Weighted clusters for the spin-1/2 Heisenberg model in a field on the pyrochlore lattice, h = 1.5

Spins 1/2 sit on the infinite pyrochlore lattice (corner-sharing tetrahedra). Its 3D cell has four sites (A1 to A4), and A2(0,0,−1) is A2 shifted by (0,0,−1) cells. Each cell's twelve bonds are equivalent, with J = 1: A1–A2, A1–A2(0,0,−1), A1–A3, A1–A3(1,0,0), A1–A4, A1–A4(0,1,0), A2–A3, A2–A3(1,0,1), A2–A4, A2–A4(0,1,1), A3–A4, A3–A4(−1,1,0).
H = Σ J Sᵢ·Sⱼ − h Σ Sᶻᵢ counts each bond once, with h = 1.5 and ħ = 1. Bound the ground-state energy per site, e.

Bounds are rounded outwards (lower ones down, upper ones up), and a tiny safety margin can shift even round values. Unless stated otherwise, gaps and percentages come from the printed numbers.

Let c be the mean of ⟨S·S⟩ over the bonds and m that of ⟨Sᶻ⟩ over the sites. Then e = 3c − 1.5 m. Let each bond take the field 0.25 |J| from each end. One bond splits by its total Sᶻ, with levels −0.75, 0.25, 0, 0.5. Term by term, e ≥ −3 × 0.75 = −2.2500.

Any state bounds e from above. These repeat a unit along the given cell vectors, perhaps with commuting or disjoint gates on top, so that interval arithmetic can evaluate them on the infinite lattice.
optimized unit | repeated by | e ≤
four unentangled spins | (1,0,0) (0,1,0) (0,0,1) | −0.3906
four spins with 12 commuting gates exp(−iθSᶻSᶻ), one a bond, in local axes | (1,0,0) (0,1,0) (0,0,1) | −0.5255
one 16-site cluster | (1,1,1) (1,−1,1) (1,−1,−1) | −0.5421
one 16-site cluster joined by four 4-site gates | (1,1,1) (1,−1,1) (1,−1,−1) | −0.5624

For Anderson's cluster bound, spread one cell's total couplings, 12 for c and −6 for m, over the matching terms in a cluster, to make an operator W. Averaged over its symmetry copies, ⟨W⟩ = 4e in the ground state, so e ≥ λ/4 for its lowest eigenvalue λ. The weights can be tuned, and other terms added with weights that cancel over equivalent places, since neither changes that average. These are six of 42 clusters tried with tuned weights, each the best trade-off of bound and simplicity in its size range, except V, picked as a weaker contrast:
I, A1 with four of its six neighbours: A1, A2(0,0,−1), A3(1,0,0), A4(0,1,0), A2
II, A1 with its six neighbours: A1, A2, A3, A4, A2(0,0,−1), A3(1,0,0), A4(0,1,0)
III, A1 with its six neighbours and two further sites: A1, A2(0,0,−1), A3(1,0,0), A4(0,1,0), A2, A3, A4, A3(0,0,−1), A4(0,0,−1)
IV, a bond with its eight neighbours and two further sites: A1, A2, A3, A4, A1(0,0,1), A2(0,0,−1), A3(1,−1,0), A4(−1,1,0), A3(1,0,0), A4(0,1,0), A3(1,0,1), A4(0,1,1)
V, a hexagon with six of its twelve neighbours: A1, A2, A3(1,0,1), A1(1,0,1), A2(1,0,0), A3(1,0,0), A3, A1(1,0,0), A1(0,0,1), A2(0,0,−1), A2(1,0,1), A3(2,0,1)
VI, a hexagon with eight of its twelve neighbours: A1, A2, A3(1,0,1), A1(1,0,1), A2(1,0,0), A3(1,0,0), A4, A4(0,1,1), A3, A1(0,0,1), A4(0,1,0), A4(1,0,1), A2(0,0,−1), A2(1,0,1)

The table has certified lower bounds on e, with the number of free weights in brackets. The gap is from a row's best bound to the best trial state's energy, relative to that energy's magnitude, 0.5624.
cluster | sites | bonds | equal weights | tuned weights | added pair terms | added three-site terms | gap | seconds
I | 5 | 7 | −0.9001 | −0.7307 (7) | −0.7289 (15) | −0.7232 (25) | 29% | 0.2
II | 7 | 12 | −0.7322 | −0.6768 (2) | −0.6733 (4) | −0.6732 (7) | 20% | 0.7
III | 9 | 15 | −0.8100 | −0.6722 (14) | −0.6705 (44) | −0.6602 (159) | 17% | 8
IV | 12 | 20 | −0.7599 | −0.6525 (11) | −0.6500 (43) | −0.6374 (192)* | 13% | 56
V | 12 | 18 | −0.8927 | −0.8126 (2) | −0.8117 (6) | −0.8103 (15) | 44% | 5
VI | 14 | 26 | −0.8010 | −0.6489 (19) | −0.6445 (97) | not run | 15% | 43
A * marks a search that stopped early. On IV, tuned weights close 54% of the gap from −0.7599, added pair terms 1.3% and added three-site terms 6.4%. The 9 sites of III beat the 12 of V by 0.1501.

Number the sites of IV from 1 to 12. Each row's terms share its weight evenly.
for | terms | equal weight | mean in a ground state of that W | tuned weight
c | 1–2 | 0.6 | −0.205 | 1.326
c | 1–3, 1–4, 2–3, 2–4 | 2.4 | −0.205 | 3.603
c | 1–6, 2–5 | 1.2 | −0.056 | 1.403
c | 1–9, 1–10, 2–11, 2–12 | 2.4 | −0.056 | 2.806
c | 3–4 | 0.6 | −0.205 | 0.625
c | 3–8, 4–7 | 1.2 | −0.167 | 0.071
c | 5–11, 5–12, 6–9, 6–10 | 2.4 | −0.250 | 1.444
c | 9–10, 11–12 | 1.2 | −0.250 | 0.722
m | 1, 2 | −1 | 0.065 | −2.856
m | 3, 4 | −1 | 0.065 | −1.049
m | 5, 6 | −1 | 0.145 | −0.693
m | 7, 8 | −1 | 0.435 | −0.017
m | 9, 10, 11, 12 | −2 | 0.145 | −1.385
Equal weights let c be −0.250 on 9–10 but −0.056 on the equivalent 1–9. Tuning gives these two terms the weights 0.36 and 0.70, and both means become −0.156 in a mixture of the tuned W's lowest states. For total Sᶻ = 0, 1, 2, 3, 4, W's lowest levels are −2.6082, −2.6098, −2.6100, −2.5928, −2.5754, and no other sector goes below the least of them. With these rounded weights, interval Cholesky factorization proves W ≥ −2.6101, so e ≥ −0.6526. The table's −0.6525 comes from a separate certificate, with the weights tuned to seven decimals.

That optimum still tells apart operators that the lattice makes equivalent. Added terms equalize the sets (a), (b) and (c) in turn, each the best of up to four tried, using eight of the 32 further free weights.
set | added terms | mean just before its turn | weight
(a) | Sᶻ₁Sᶻ₅, Sᶻ₂Sᶻ₆ | 0.032 | 0.07
(a) | Sᶻ₃Sᶻ₇, Sᶻ₄Sᶻ₈ | −0.026 | −0.049
(a) | Sᶻ₃Sᶻ₉, Sᶻ₃Sᶻ₁₁, Sᶻ₄Sᶻ₁₀, Sᶻ₄Sᶻ₁₂ | 0.012 | −0.021
(b) | SˣSˣ + SʸSʸ on 1–7, 1–8, 2–7, 2–8 | 0.012 | 0.004
(b) | SˣSˣ + SʸSʸ on 1–11, 1–12, 2–9, 2–10 | 0.004 | −0.026
(b) | SˣSˣ + SʸSʸ on 3–5, 3–6, 4–5, 4–6 | 0.011 | 0.019
(b) | SˣSˣ + SʸSʸ on 3–10, 3–12, 4–9, 4–11 | 0.057 | 0.003
(c) | Sᶻ₁Sᶻ₇, Sᶻ₁Sᶻ₈, Sᶻ₂Sᶻ₇, Sᶻ₂Sᶻ₈ | 0.030 | 0.016
(c) | Sᶻ₁Sᶻ₁₁, Sᶻ₁Sᶻ₁₂, Sᶻ₂Sᶻ₉, Sᶻ₂Sᶻ₁₀ | 0.039 | 0.091
(c) | Sᶻ₃Sᶻ₅, Sᶻ₄Sᶻ₅, Sᶻ₃Sᶻ₆, Sᶻ₄Sᶻ₆ | 0.019 | −0.07
(c) | Sᶻ₃Sᶻ₁₀, Sᶻ₃Sᶻ₁₂, Sᶻ₄Sᶻ₉, Sᶻ₄Sᶻ₁₁ | 0.011 | −0.037
The 13 earlier weights are now 1.368, 3.625, 1.393, 2.791, 0.6, 0.089, 1.417, 0.717, −2.89, −1.025, −0.686, −0.017, −1.382. With this rounding, W ≥ −2.6062, so e ≥ −0.6516, a gain of 0.001. With unrounded weights, the three steps bring 49.2%, 24.4% and 26.4% of the gain. The table's −0.6500 comes from a separate certificate, with all 43 free weights tuned to seven decimals.

The best lower bound is the table's entry for IV with added three-site terms, whose certificate isn't printed. So −0.6374 ≤ e ≤ −0.5624, which is 0.1718 to 0.2468 below the unentangled state's −0.3906. Diagonalizing 16 sites with periods (1,1,1) (1,−1,1) (1,−1,−1) gives an uncertified −0.5985.
uncertified mean | optimum of cluster IV | best trial state | difference × coefficient in e
c | −0.1484 | −0.1215 | 0.0807
m | 0.1279 | 0.1320 | −0.0062
The last column adds up to 0.0745, which differs from cluster IV's gap of 0.0750 as its optimum's means are only approximate.

Retuning cluster IV, without added terms, at other values of h gives these bounds, beside its uncertified means:
h | e ≥ | c | m
0.5 | −0.5735 | −0.18 | 0.04
1 | −0.6027 | −0.17 | 0.08
2 | −0.7216 | −0.14 | 0.15
2.5 | −0.8299 | −0.06 | 0.26
3.5 | −1.1044 | −0.03 | 0.29
Used as a trial state at another h, the original ground state has energy e + (−m)(h − 1.5), which can't be below that row's bound. Since e ≤ −0.5624, h = 2.5 gives m ≤ (−0.8299 + 0.5624)/(−1) ≤ 0.268 and h = 0.5 gives m ≥ (−0.5735 + 0.5624)/1 ≥ −0.012.